Testing second-order perturbation theory for a linear rotor in an axial field

(a) A linear rotor has H = L² + V with V = (1/2) cos θ − 4 cos²θ, in units of its rotational constant. E₀ is its lowest energy with L_z = 1. Let C be the energy through second order in P = V. First order is too high and the second-order term is negative, which suggests E₀ ≥ C. Prove or refute this.
(b) As in (a), with V = (1/2) cos θ − 6 cos²θ.

Bounds are rounded outwards (lower ones down, upper ones up), and in the proof C is rounded towards E₀. Gaps and percentages come from the rounded numbers as printed.

(a) Writing ψ = f(θ) sin θ e^(iϕ) turns H into −∇² + V on f, where ∇²f = f″ + 3f′ cot θ, with weight sin³θ, and V gains the constant 2. With c = cos θ ∈ [−1, 1] and the constant 2 included, V = −4c² + c/2 + 2.

Without P = c/2 − 4c² the state is φ = 1, at energy 2. Averaging over the normalized measure, ⟨cⁿ⁺²⟩/⟨cⁿ⟩ = (n + 1)/(n + 5) and odd moments vanish, so ⟨c²⟩ = 1/5 and ⟨c⁴⟩ = 3/35. Then the first order is ⟨−4c² + c/2⟩ = −4/5. The correction gφ solves −∇²g = 4c² − c/2 − 4/5, and matching powers gives g = 2c²/5 − c/8. The second order is
  ⟨g(P + 4/5)⟩ = ⟨−8c⁴/5 + 7c³/10 + 103c²/400 − c/10⟩ = −24/175 + 103/2000 = −1199/14000
so C = 2 − 4/5 − 1199/14000 = 15601/14000 > 1.114.

Take f = 1 − c/4 + c²/2, so that f′ = (1/4 − c) sin θ. Averaging over the normalized measure, ⟨cⁿ⁺²⟩/⟨cⁿ⟩ = (n + 1)/(n + 5) and odd moments vanish, so ⟨c²⟩ = 1/5, ⟨c⁴⟩ = 3/35 and ⟨c⁶⟩ = 1/21. Then
  norm = ⟨c⁴/4 − c³/4 + 17c²/16 − c/2 + 1⟩ = 3/140 + 17/80 + 1 = 691/560
  kinetic = ⟨−c⁴ + c³/2 + 15c²/16 − c/2 + 1/16⟩ = −3/35 + 3/16 + 1/16 = 23/140
  potential = ⟨−c⁶ + 9c⁵/8 − 31c⁴/8 + 65c³/32 − 17c²/8 − c/2 + 2⟩ = −1/21 − 93/280 − 17/40 + 2 = 251/210
and E₀ ≤ (23/140 + 251/210)/(691/560) = 2284/2073 < 1.102. That is less than C, so the claim is false.

A valid lower bound. For real W(θ), integrating ‖f′ + Wf‖² by parts gives H = A†A + U, with A = d/dθ + W and U = V + div W − W², where div W = W′ + 3W cot θ. As A†A ≥ 0, E₀ ≥ inf U, and a number lies under U if the difference can be written with no negative term. With W = (bc + a) sin θ, U = b²c⁴ + 2abc³ + (a² − b² + 5b − 4)c² + (−2ab + 4a + 1/2)c − a² − b + 2, and inf U is largest near a = −0.179 and b = 0.858. For W = (5c/6 − 1/6) sin θ,
  div W = 25c²/6 − 2c/3 − 5/6 and W² = −25c⁴/36 + 5c³/18 + 2c²/3 − 5c/18 + 1/36
  U = 25c⁴/36 − 5c³/18 − c²/2 + c/9 + 41/36
  U − 41/40 = 25c⁴/36 − 5c³/18 − c²/2 + c/9 + 41/360 = (25/36)(c² − c/5 − 2/5)² + c²/36 + 1/360 ≥ 0
so E₀ ≥ 41/40 = 1.025.

So 1.025 ≤ E₀ ≤ 1.102, a gap of 1.4% of the height above the bottom of the well (5.60). Numerically (uncertified) E₀ ≈ 1.0991. On the same scale the lower bound misses it by 1.3%, and the upper by 0.052%. C ≈ 1.1144 lies above the numerical E₀ by 0.27% of that scale.

(b) With c = cos θ ∈ [−1, 1] and the constant 2 included, V = −6c² + c/2 + 2.

Without P = c/2 − 6c² the state is φ = 1, at energy 2. Averaging over the normalized measure, ⟨cⁿ⁺²⟩/⟨cⁿ⟩ = (n + 1)/(n + 5) and odd moments vanish, so ⟨c²⟩ = 1/5 and ⟨c⁴⟩ = 3/35. Then the first order is ⟨−6c² + c/2⟩ = −6/5. The correction gφ solves −∇²g = 6c² − c/2 − 6/5, and matching powers gives g = 3c²/5 − c/8. The second order is
  ⟨g(P + 6/5)⟩ = ⟨−18c⁴/5 + 21c³/20 + 263c²/400 − 3c/20⟩ = −54/175 + 263/2000 = −2479/14000
so C = 2 − 6/5 − 2479/14000 = 8721/14000 > 0.622.

Take f = 1 − c/4 + c², so that f′ = (1/4 − 2c) sin θ. Averaging over the normalized measure, ⟨cⁿ⁺²⟩/⟨cⁿ⟩ = (n + 1)/(n + 5) and odd moments vanish, so ⟨c²⟩ = 1/5, ⟨c⁴⟩ = 3/35 and ⟨c⁶⟩ = 1/21. Then
  norm = ⟨c⁴ − c³/2 + 33c²/16 − c/2 + 1⟩ = 3/35 + 33/80 + 1 = 839/560
  kinetic = ⟨−4c⁴ + c³ + 63c²/16 − c + 1/16⟩ = −12/35 + 63/80 + 1/16 = 71/140
  potential = ⟨−6c⁶ + 7c⁵/2 − 85c⁴/8 + 97c³/32 − 17c²/8 − c/2 + 2⟩ = −2/7 − 51/56 − 17/40 + 2 = 53/140
and E₀ ≤ (71/140 + 53/140)/(839/560) = 496/839 < 0.592. That is less than C, so the claim is false.

A valid lower bound. With W = (bc + a) sin θ, U = b²c⁴ + 2abc³ + (a² − b² + 5b − 6)c² + (−2ab + 4a + 1/2)c − a² − b + 2, and inf U is largest near a = −0.215 and b = 1.30. For W = (5c/4 − 3/16) sin θ,
  div W = 25c²/4 − 3c/4 − 5/4 and W² = −25c⁴/16 + 15c³/32 + 391c²/256 − 15c/32 + 9/256
  U = 25c⁴/16 − 15c³/32 − 327c²/256 + 7c/32 + 183/256
  U − 2/5 = (25/16)(c² − 3c/20 − 5/12)² + (c + 1)(13/384 − c/96) + 7/720 ≥ 0
so E₀ ≥ 2/5 = 0.4.

So 0.400 ≤ E₀ ≤ 0.592, a gap of 2.7% of the height above the bottom of the well (7.08). Numerically (uncertified) E₀ ≈ 0.5818. On the same scale the lower bound misses it by 2.6%, and the upper by 0.14%. C ≈ 0.6229 lies above the numerical E₀ by 0.58% of that scale.